Sharing out the kinetic energy in Li₂H₃⁸⁺ as a trigonal bipyramid

Nuclei 1–3 (charge 1) are at height z = 0, 0.6 from the z axis, at azimuths 0°, 120° and 240°; nucleus 4 (charge 3) is at (0,0,0.8); nucleus 5 (charge 3) is at (0,0,−0.8). They are held fixed. An electron in ℝ³, at distances r₁, …, r₅ from them, has H = −½Δ − 1/r₁ − 1/r₂ − 1/r₃ − 3/r₄ − 3/r₅ in atomic units. How well do fragments of fewer than 5 nuclei bound its ground energy E from below?

Bounds are rounded outwards (lower ones down, upper ones up). Gaps, and the percentages of them closed, come from the printed bounds.

The point group D₃h makes the sites within {1–3} and {4,5} equivalent. The distances are
site | to 1 | to 2 | to 3 | to 4 | to 5
1 | 0 | 1.04 | 1.04 | 1 | 1
4 | 1 | 1 | 1 | 0 | 1.6

If H is an average of Hamiltonians with charges on fewer sites, E is at least the average of their ground energies, since H's ground state is a trial state for each of these fragments. If each fragment's weight is shared among its images under D₃h, it's enough to match the total charges 3 on {1–3} and 6 on {4,5}. Single atoms do best with charge 9 each and the weights 1/3 and 2/3, which gives E ≥ −40.5. For more sites, a search with linear programs picks weights, and charges in steps of 0.5. Pairs are certified in spheroidal coordinates, larger fragments by Birman–Schwinger.

With nearest-neighbour pairs:
−½Δ − 3/r₁ − 6/r₄ (sites 1 apart) ≥ −21.02, weight 1
Its images average to H, so E ≥ −21.02.

With all pairs:
−½Δ − 4.5/r₁ − 4.5/r₂ (sites 1.04 apart) ≥ −15.07, weight 1/3
−½Δ − 4.5/r₄ − 4.5/r₅ (sites 1.6 apart) ≥ −13.04, weight 2/3
The charges add up: (1/3)(9) = 3 on {1–3}; (2/3)(9) = 6 on {4,5}. So E ≥ −(1/3)(15.07) − (2/3)(13.04) ≥ −13.72.

With triples:
−½Δ − 3/r₁ − 3/r₂ − 3/r₃ (sites 1.04, 1.04, 1.04 apart) ≥ −11.63, weight 1/19
−½Δ − 2.5/r₁ − 3/r₄ − 3/r₅ (sites 1, 1, 1.6 apart) ≥ −9.96, weight 12/19
−½Δ − 3/r₁ − 3.5/r₄ − 3.5/r₅ ≥ −12.47, weight 6/19
The charges add up: (1/19)(9) + (12/19)(2.5) + (6/19)(3) = 3 on {1–3}; (12/19)(6) + (6/19)(7) = 6 on {4,5}. So E ≥ −(1/19)(11.63) − (12/19)(9.96) − (6/19)(12.47) ≥ −10.85.

With quadruples:
−½Δ − 1.5/r₁ − 1.5/r₂ − 3/r₄ − 3/r₅ (sites 1.04, 1, 1, 1, 1, 1.6 apart) ≥ −10.20, weight 1
Its images average to H, so E ≥ −10.20.

All 5 nuclei together, with 19 Sturmian shells each, give −10.084 ≤ E ≤ −10.068 in 2.7 s. Gaps are measured from −10.068.
fragments | site sets tried | lower | gap/(−E) | previous gap closed | added time
atoms | 2 | −40.5 | 302% | – | –
nearest-neighbour pairs | 1 | −21.02 | 109% | 64% | 0.3 s
all pairs | 3 | −13.72 | 36% | 67% | 0.2 s
triples | 3 | −10.85 | 7.8% | 79% | 7.8 s
quadruples | 2 | −10.20 | 1.3% | 83% | 4.8 s
About 13% of the last gap is slack in the fragments' own floors, judging by uncertified energies.

By weight, the chosen pairs are 1.41 apart, against 1.07 over all 10 pairs. Searching again without one pair and its equivalents takes −13.72 to −21.02 for {4,5} and −14.56 for {1,2}. The pair bound lets each fragment choose its own state, with these uncertified moments:
state | ⟨−½Δ⟩ | ⟨1/r⟩ at 1–3 | ⟨1/r⟩ at 4,5
{1,2}, charges 4.5, 4.5 | 8.87 | 2.66 | –
{4,5}, charges 4.5, 4.5 | 9.68 | – | 2.52
all 5 | 3.5 | 1.23 | 1.65
On average they pay 9.41 of kinetic energy for 23.1 of attraction, where the real state pays 3.5 for 13.6.

The nuclei repel by at least 26.51, so the −21.02 from nearest-neighbour pairs, unlike the atoms' bound, puts this geometry above −4.5, the energy of Li²⁺ and 4 distant bare nuclei.